Classical Heisenberg spins on the bcc lattice, with J₁, J₂ and J₃

The infinite bcc lattice consists of the integer points (x, y, z) with all three coordinates even or all odd, with metric R² = x² + y² + z². Each site has a classical unit vector S in three dimensions, and H = Σ J Sᵢ·Sⱼ, counting each pair once, with couplings labelled by symmetry class.

class | R² | example | pairs per site
1 | 3 | (0,0,0) to (1,1,1) | 4
2 | 4 | (0,0,0) to (2,0,0) | 3
3 | 8 | (0,0,0) to (2,2,0) | 6

Bound the ground-state energy per site, E₀, for (J₁, J₂, J₃) = (−4, −1, 1), (5, 3, 1), (−8, 5, 7) and (8, −5, 2).

Decimal bounds are rounded outwards (lower ones down, upper ones up). The field that saturates the spins is rounded up, and gaps come from the printed bounds.

The Luttinger–Tisza method relaxes |S| = 1 on every site to ⟨|S|²⟩ = 1 on average. The energy is then a quadratic form in Fourier modes, so E₀ ≥ min λ(k), where λ is Λ = ½ Σ J e^(ik·r), summed over the separations r. Here k·r = ux + vy + wz.
Λ = 4J₁ cos u cos v cos w + J₂(cos 2u + cos 2v + cos 2w) + 2J₃(cos 2u cos 2v + cos 2u cos 2w + cos 2v cos 2w)

Symmetric points of the zone give:
k₁ = (0°, 0°, 0°): 4J₁ + 3J₂ + 6J₃
k₂ = (180°, 0°, 0°): 3J₂ + 6J₃ − 4J₁
k₃ = (90°, 90°, 0°): −J₂ − 2J₃
k₄ = (90°, 90°, 90°): 6J₃ − 3J₂

For (−4, −1, 1), in terms of each class's mean C = ⟨Sᵢ·Sⱼ⟩, the energy per site is E = −16C₁ − 3C₂ + 6C₃ ≥ −25. A squared sum of the spins a, b, c, … of a cluster is never negative, and averaging it over the cluster's symmetry images constrains these means. Brackets give the classes of its pairs. Elaborate squares can do better than simple ones, but are listed only where they match the best bound from λ.
On the square a (0,0,0), b (2,0,0), c (0,2,0), d (2,2,0) [ab, ac, bd, cd in class 2; ad, bc in 3], ⟨|a − b − c + d|²⟩ = 4 − 8C₂ + 4C₃, so L₁ = 1 − 2C₂ + C₃ ≥ 0.
On the rhombus a (1,−1,−1), b (0,0,0), c (2,0,0), d (1,1,1) [ab, ac, bd, cd in 1; bc in 2; ad in 3], ⟨|a − b − c + d|²⟩ = 4 − 8C₁ + 2C₂ + 2C₃, so L₂ = 2 − 4C₁ + C₂ + C₃ ≥ 0. So E + 13 = 3L₁ + 3L₂ + 4(1 − C₁) ≥ 0.
In floating point, λ = −13, 19, −1, 9 at the symmetric points. The least found is −13, at k₁.
Collinear spins at azimuth k·r on the site at r, with k = (0°, 0°, 0°), all at polar angle 90° (as whenever none is given), have C = (1, 1, 1) and E = −13. So E₀ = −13. Relative to the size of the upper bound, the gaps were 92% (bonds) and 0 (squares).

For (5, 3, 1), E = 20C₁ + 9C₂ + 6C₃ ≥ −35.
On a (1,1,−1), b (0,0,0), c (2,0,0), d (0,2,0), e (1,1,1) [ab, ac, ad, be, ce, de in 1; ae, bc, bd in 2; cd in 3], L₃ = ⟨|a + b + c + d + e|²⟩ = 5 + 12C₁ + 6C₂ + 2C₃ ≥ 0.
On the octahedron a (1,1,−1), b (0,0,0), c (2,0,0), d (0,2,0), e (2,2,0), f (1,1,1) [ab, ac, ad, ae, bf, cf, df, ef in 1; af, bc, bd, ce, de in 2; be, cd in 3], ⟨|a + b + c + d + e + f|²⟩ = 6 + 16C₁ + 10C₂ + 4C₃, so L₄ = 3 + 8C₁ + 5C₂ + 2C₃ ≥ 0.
On the centred tetrahedron a (0,0,0), b (2,2,0), c (1,1,1), d (2,0,2), e (0,2,2) [ac, bc, cd, ce in 1; ab, ad, ae, bd, be, de in 3], ⟨|a + b + 2c + d + e|²⟩ = 8 + 16C₁ + 12C₃, so L₅ = 2 + 4C₁ + 3C₃ ≥ 0. So E + 92/11 = (9/11)L₃ + (9/11)L₄ + (10/11)L₅ ≥ 0.
Here λ = 35, −5, −5, −3 at the symmetric points. A numerical search suggests the line k = (180° − q, q, q). Along it, with t = cos q, λ = 24t⁴ − 20t³ − 6t² − 3, which is least at t = 0.7844. The least found is −7.2585, at k = (141.7°, 38.3°, 38.3°). A grid of N steps along each reciprocal period misses at most B(2π/N)²/8, where B sums bounds on Λ's second derivatives in those phases. With B = 72, the grids N = 8, 64, 8192 (refined only where needed, in interval arithmetic) have the least λ = −7.0711, −7.2540, −7.2585, and so prove E₀ ≥ −12.7, −7.341, −7.2586, in 0.5 s.
Coplanar spins with k = (141.7°, 38.3°, 38.3°) have C = (−0.483323, 0.231748, 0.053707) and E ≤ −7.2584. So −7.2586 ≤ E₀ ≤ −7.2584. The gaps were 382% (bonds), 15% (squares) and 0.0028% (Luttinger–Tisza, all from the grid and rounding). The lower bound used only ⟨|S|²⟩ = 1, so it holds for every mode. The uniform mode has eigenvalue 35, so at magnetization M, E ≥ −7.2586 + 42.2586M², and a field h ≥ 84.52, which adds −hM, saturates the spins.

For (−8, 5, 7), E = −32C₁ + 15C₂ + 42C₃ ≥ −89.
On the sites of L₅, L₆ = ⟨|a + b − c + d + e|²⟩ = 5 − 8C₁ + 12C₃ ≥ 0.
On the sites of L₄, ⟨|b + c + d + e − a − f|²⟩ = 6 − 16C₁ + 10C₂ + 4C₃, so L₇ = 3 − 8C₁ + 5C₂ + 2C₃ ≥ 0.
On the regular tetrahedron a (0,0,0), b (2,2,0), c (2,0,2), d (0,2,2) [all pairs in class 3], ⟨|a + b + c + d|²⟩ = 4 + 12C₃, so L₈ = 1 + 3C₃ ≥ 0. So E + 22 = L₆ + 3L₇ + 8L₈ ≥ 0.
Here λ = 25, 89, −19, 27 at the symmetric points. A numerical search suggests the line k = (q, q, 0). Along it, with t = cos 2q, λ = 14t² + 22t − 11, which is least at t = −11/14, where it is −275/14. The least found is −19.6429, at k = (70.9°, 70.9°, 0°). With B = 246, the grids N = 8, 64, 8192 have the least λ = −19.5563, −19.6406, −19.64286, and so prove E₀ ≥ −38.6, −19.94, −19.6429, in 0.4 s.
Coplanar spins with k = (0°, −70.9°, −70.9°) have C = (0.10707, −0.19057, −0.31805) and E ≤ −19.6428. So −19.6429 ≤ E₀ ≤ −19.6428. The gaps were 353% (bonds), 12% (squares) and 0.00051% (Luttinger–Tisza, all from the grid and rounding).

For (8, −5, 2), E = 32C₁ − 15C₂ + 12C₃ ≥ −59.
On (0,0,0), (2,2,0), (1,1,1) [ac, bc in 1; ab in 3], ⟨|a + b + 2c|²⟩ = 6 + 8C₁ + 2C₃, so L₉ = 3 + 4C₁ + C₃ ≥ 0. So E + 35 = (15/2)L₁ + (9/2)L₉ + 14(1 + C₁) ≥ 0.
Here λ = 29, −35, 1, 27 at the symmetric points. The least found is −35, at k₂.
Collinear spins with k = (180°, 0°, 0°) have C = (−1, 1, 1) and E = −35. So E₀ = −35. The gaps were 69% (bonds) and 0 (squares).